The ground-state spin of spins 5/2 on a butterfly with four outer sites

All 8 sites have spin s = 5/2. H = Σ J Sᵢ·Sⱼ over 13 bonds:
J = 4 on 1–3, 1–4, 2–3, 2–4
J = 3 on 3–5, 3–7, 4–6, 4–8
J = 1 on 1–2, 1–5, 1–6, 2–7, 2–8
Without diagonalizing, which total spin from 0 to 20 has the least energy E(S)? M is the total Sᶻ.

Bounds are rounded outwards (lower ones down, upper ones up). Differences and the percentage come from the printed bounds.

Lieb–Mattis fails on the loop 1–2–3–1, with its 3 antiferromagnetic bonds. A best collinear state turns 3, 4 down and frustrates 1–2, 1–5, 1–6, 2–7, 2–8, for an energy −206.25 + 2×31.25 = −143.75 and |M| = 10.

S(A) sums the spins on the sites A, and a ⊗ b → c gives the sizes of two spins and of their sum. In a coupled state Sᵢ acts as gᵢS(A) (projection theorem), with g = 1 at first. Joining A to B adds the energy K times the product S(A)·S(B), where K = Σ J gᵢgⱼ over the bonds between them:
  Align S(1,2,6,8) to 10: g = 1/4, inner bonds 3×1×6.25 = 18.75.
  Align S(5,7) to 5: g = 1/2.
  S(1,2,6,8) with S₄, 10 ⊗ 5/2 → 15/2: product (63.75 − 110 − 8.75)/2 = −27.5, K = 2×4×(1/4) + 2×3×(1/4) = 3.5, energy −96.25; g scales by (110 − 27.5)/63.75 = 22/17 and −5/17.
  S(1,2,4,6,8) with S(5,7), 15/2 ⊗ 5 → 25/2: product (168.75 − 63.75 − 30)/2 = 37.5, K = 2×1×(11/34)×(1/2) = 11/34, energy 825/68; g scales by (63.75 + 37.5)/168.75 = 3/5 and 2/5.
  S(1,2,4…8) with S₃, 25/2 ⊗ 5/2 → 10: product (110 − 168.75 − 8.75)/2 = −33.75, K = 2×4×(33/170) + 2×3×(1/5) = 234/85, energy −3159/34.
So min E ≤ 18.75 − 96.25 + 825/68 − 3159/34 = −10763/68, with S = 10. A matrix-product state certifies E(10) ≤ −160.9. Any sector with a lower bound above that is out.

Split H − 21.35M into solvable pieces, whose minima add up to a lower bound. M′ is a piece's own M:
  0.3 S₃·S(5,7) − 1.25M′ is least at 5/2 ⊗ 5 → 7/2: 0.3×(−11.5) − 1.25×(7/2) = −7.825; likewise S₄·S(6,8)
  0.85 S₃·S(1,5,7) − 5.1M′ is least at 5/2 ⊗ 15/2 → 5: 0.85×(−21.25) − 5.1×5 = −43.5625; likewise S₃·S(2,5,7), S₄·S(1,6,8) and S₄·S(2,6,8)
  0.25 S(1,2,3)² − 1.25M′ is least at spin 3/2: 0.25×3.75 − 1.25×(3/2) = −0.9375; likewise S(1,2,4)²
  0.5 S(1,3,5)² − 3.5M′ is least at spin 5/2: 0.5×8.75 − 3.5×(5/2) = −4.375; likewise S(1,4,6)², S(2,3,7)² and S(2,4,8)²
  1.65 S(1,2)·S(3,4) − 1.65M′ is least at 5 ⊗ 5 → 0: 1.65×(−30) − 1.65×0 = −49.5
Bonds in several pieces get their full J: 2×0.5 = 1 on 1–2; 1.65 + 1 + 0.85 + 0.5 = 4 on 1–3; 1 + 2×0.85 + 0.3 = 3 on 3–5 (and bonds equivalent by symmetry). The pieces' fields total 2×5.1 + 2×3.5 + 1.65 + 2×1.25 = 21.35 on 1, 2, 3, 4; 2×5.1 + 3.5 + 1.25 = 14.95 on 5, 6, 7, 8. The field missing on single spins costs at most 4×6.4×(5/2) = 64. Subtract the squares' s(s+1) terms, 65.625. The sum is −2×7.825 − 4×43.5625 − 2×0.9375 − 4×4.375 − 49.5 − 64 − 65.625 = −388.4, so at M = S, E(S) ≥ −388.4 + 21.35S. That reaches −160.9 at S ≈ 10.66, and excludes S ≥ 11.

A moment bound minimizes ⟨H⟩ requiring only ⟨O†O⟩ ≥ 0 for spin polynomials O of a given degree (at degree 3, scalars and vectors on connected sites), and that S² acts as S(S+1) in the moments used. Optimality adds two facts about a sector's lowest state: ⟨[H, Sᵢ·Sⱼ×Sₖ]⟩ = 0, and ⟨[O, [H, O]]⟩ ≥ 0 for O = Σ c Sᵢ·Sⱼ. Certified bounds on E(S) (costs are for S = 10), with a dash where one wasn't run:
S | multiplets | degree 1 (10 moments, <0.1 s) ≥ | degree 2 (128, <0.1 s) ≥ | + optimality (128, 0.2 s) ≥ | + degree 3 (645, 0.7 s) ≥ | trial ≤
0 | 2666 | −161.39 | −137.27 | – | – | –
1 | 7700 | −167.93 | −140.70 | – | – | –
2 | 11,900 | −172.31 | −143.61 | – | – | –
3 | 14,875 | −176.32 | −146.31 | – | – | –
4 | 16,429 | −180.04 | −148.84 | – | – | –
5 | 16,576 | −183.52 | −151.22 | – | – | –
6 | 15,520 | −186.78 | −153.45 | – | – | –
7 | 13,600 | −189.85 | −155.54 | – | – | –
8 | 11,200 | −192.74 | −157.49 | – | – | –
9 | 8680 | −195.46 | −159.32 | −159.28 | −158.99 | −158.97
10 | 6328 | −198.03 | −161.00 | −160.97 | −160.91 | −160.90
11 | 4333 | −200.45 | −137.64 | −137.52 | −137.07 | −137.04
The spins not listed are already excluded.

Degree 1 removes none; degree 2 removes S = 0 to 9. E(10) is enclosed to 0.01 (0.0062% of 160.9). So the ground state has S = 10, as the collinear state suggests. The lowest level of another spin lies between −158.99 + 160.9 = 1.91 and −158.97 + 160.91 = 1.94 higher.

Uncertified mean ⟨Sᶻᵢ⟩ at M = S = 10 in the last relaxation (trial state in brackets): 2.30 (2.30) on {1,2}, −2.18 (−2.18) on {3,4}, 2.44 (2.44) on {5,6,7,8}.